Sharing out the kinetic energy in H₉⁸⁺ as a heptagonal umbrella

Nucleus 1 (charge 1) is at (0,0,0); nuclei 2–8 (charge 1) are at height z = −1, 2.3 from the z axis, at azimuths 0°, 360/7°, …, 2160/7°; nucleus 9 (charge 1) is at (0,0,1.6). They are held fixed. An electron in ℝ³, at distances r₁, …, r₉ from them, has H = −½Δ − 1/r₁ − … − 1/r₉ in atomic units. How well do fragments of fewer than 9 nuclei bound its ground energy E from below?

Bounds are rounded outwards (lower ones down, upper ones up). Gaps, and the percentages of them closed, come from the printed bounds.

The point group C₇v makes the sites within {2–8} equivalent. The distances are
site | to 1 | to 2–8 | to 9
1 | – | 2.51 (×7) | 1.6
2 | 2.51 | 1.996 (×2), 3.60 (×2), 4.48 (×2) | 3.47
9 | 1.6 | 3.47 (×7) | –

If H is an average of Hamiltonians with charges on fewer sites, E is at least the average of their ground energies, since H's ground state is a trial state for each of these fragments. If each fragment's weight is shared among its images under C₇v, it's enough to match the total charges 1 on {1}, 7 on {2–8} and 1 on {9}. Single atoms do best with charge 9 each and the weights 1/9, 7/9 and 1/9, which gives E ≥ −40.5. For more sites, a search with linear programs picks weights, and charges in steps of 0.5. Beyond pairs it skips some sets of sites, favouring the most spread out. Pairs are certified in spheroidal coordinates, larger fragments by Birman–Schwinger.

With nearest-neighbour pairs:
−½Δ − 4.5/r₁ − 4.5/r₉ (sites 1.6 apart) ≥ −13.04, weight 2/9
−½Δ − 4.5/r₂ − 4.5/r₃ (sites 1.996 apart) ≥ −12.41, weight 7/9
The charges add up: (2/9)(4.5) = 1 on {1}; (7/9)(9) = 7 on {2–8}; (2/9)(4.5) = 1 on {9}. So E ≥ −(2/9)(13.04) − (7/9)(12.41) ≥ −12.55.

With all pairs:
−½Δ − 4.5/r₁ − 4.5/r₂ (sites 2.51 apart) ≥ −11.93, weight 2/9
−½Δ − 4.5/r₂ − 4.5/r₅ (sites 4.48 apart) ≥ −11.13, weight 5/9
−½Δ − 4.5/r₂ − 4.5/r₉ (sites 3.47 apart) ≥ −11.43, weight 2/9
The charges add up: (2/9)(4.5) = 1 on {1}; (2/9)(4.5) + (5/9)(9) + (2/9)(4.5) = 7 on {2–8}; (2/9)(4.5) = 1 on {9}. So E ≥ −(2/9)(11.93) − (5/9)(11.13) − (2/9)(11.43) ≥ −11.38.

With triples:
−½Δ − 3/r₁ − 3/r₂ − 3/r₅ (sites 2.51, 2.51, 4.48 apart) ≥ −6.95, weight 1/3
−½Δ − 3/r₂ − 3/r₄ − 3/r₆ (sites 3.60, 4.48, 3.60 apart) ≥ −6.27, weight 1/3
−½Δ − 3/r₂ − 3/r₅ − 3/r₉ (sites 4.48, 3.47, 3.47 apart) ≥ −6.32, weight 1/3
The charges add up: (1/3)(3) = 1 on {1}; (1/3)(6) + (1/3)(9) + (1/3)(6) = 7 on {2–8}; (1/3)(3) = 1 on {9}. So E ≥ −(1/3)(6.95) − (1/3)(6.27) − (1/3)(6.32) ≥ −6.52.

With quadruples:
−½Δ − 2.5/r₁ − 2.5/r₂ − 2.5/r₄ − 2.5/r₆ (sites 2.51, 2.51, 2.51, 3.60, 4.48, 3.60 apart) ≥ −6.22, weight 2/5
−½Δ − 2.5/r₂ − 2.5/r₃ − 2.5/r₅ − 2.5/r₇ (sites 1.996, 4.48, 3.60, 3.60, 4.48, 3.60 apart) ≥ −5.86, weight 1/10
−½Δ − 2/r₂ − 2/r₄ − 2/r₆ − 2/r₉ (sites 3.60, 4.48, 3.47, 3.60, 3.47, 3.47 apart) ≥ −3.83, weight 1/2
The charges add up: (2/5)(2.5) = 1 on {1}; (2/5)(7.5) + (1/10)(10) + (1/2)(6) = 7 on {2–8}; (1/2)(2) = 1 on {9}. So E ≥ −(2/5)(6.22) − (1/10)(5.86) − (1/2)(3.83) ≥ −4.99.

All 9 nuclei together, with 16 Sturmian shells each, give −3.9142 ≤ E ≤ −3.9110 in 2.2 s. Gaps are measured from −3.9110.
fragments | site sets tried | lower | gap/(−E) | previous gap closed | added time
atoms | 3 | −40.5 | 936% | – | –
nearest-neighbour pairs | 2 | −12.55 | 221% | 76% | 0.1 s
all pairs | 6 | −11.38 | 191% | 14% | 0.3 s
triples | 8 | −6.52 | 67% | 65% | 14 s
quadruples | 7 | −4.99 | 28% | 59% | 22 s

By weight, the chosen pairs are 3.82 apart, against 3.17 over all 36 pairs. Searching again without one pair and its equivalents takes −11.38 to −11.56 for {1,2}, −11.56 for {2,9} and −11.52 for {2,5}. The pair bound lets each fragment choose its own state, with these uncertified moments:
state | ⟨−½Δ⟩ | ⟨1/r⟩ at 1 | ⟨1/r⟩ at 2–8 | ⟨1/r⟩ at 9
{1,2}, charges 4.5, 4.5 | 10.1 | 2.45 | 2.45 | –
{2,5}, charges 4.5, 4.5 | 10.1 | – | 2.36 | –
{2,9}, charges 4.5, 4.5 | 10.1 | – | 2.39 | 2.39
all 9 | 0.62 | 1.04 | 0.424 | 0.530
On average they pay 10.1 of kinetic energy for 21.5 of attraction, where the real state pays 0.62 for 4.5.

The nuclei repel by at least 12.44, so the −12.55 from nearest-neighbour pairs, unlike the atoms' bound, puts this geometry above −0.5, the energy of hydrogen and 8 distant bare nuclei.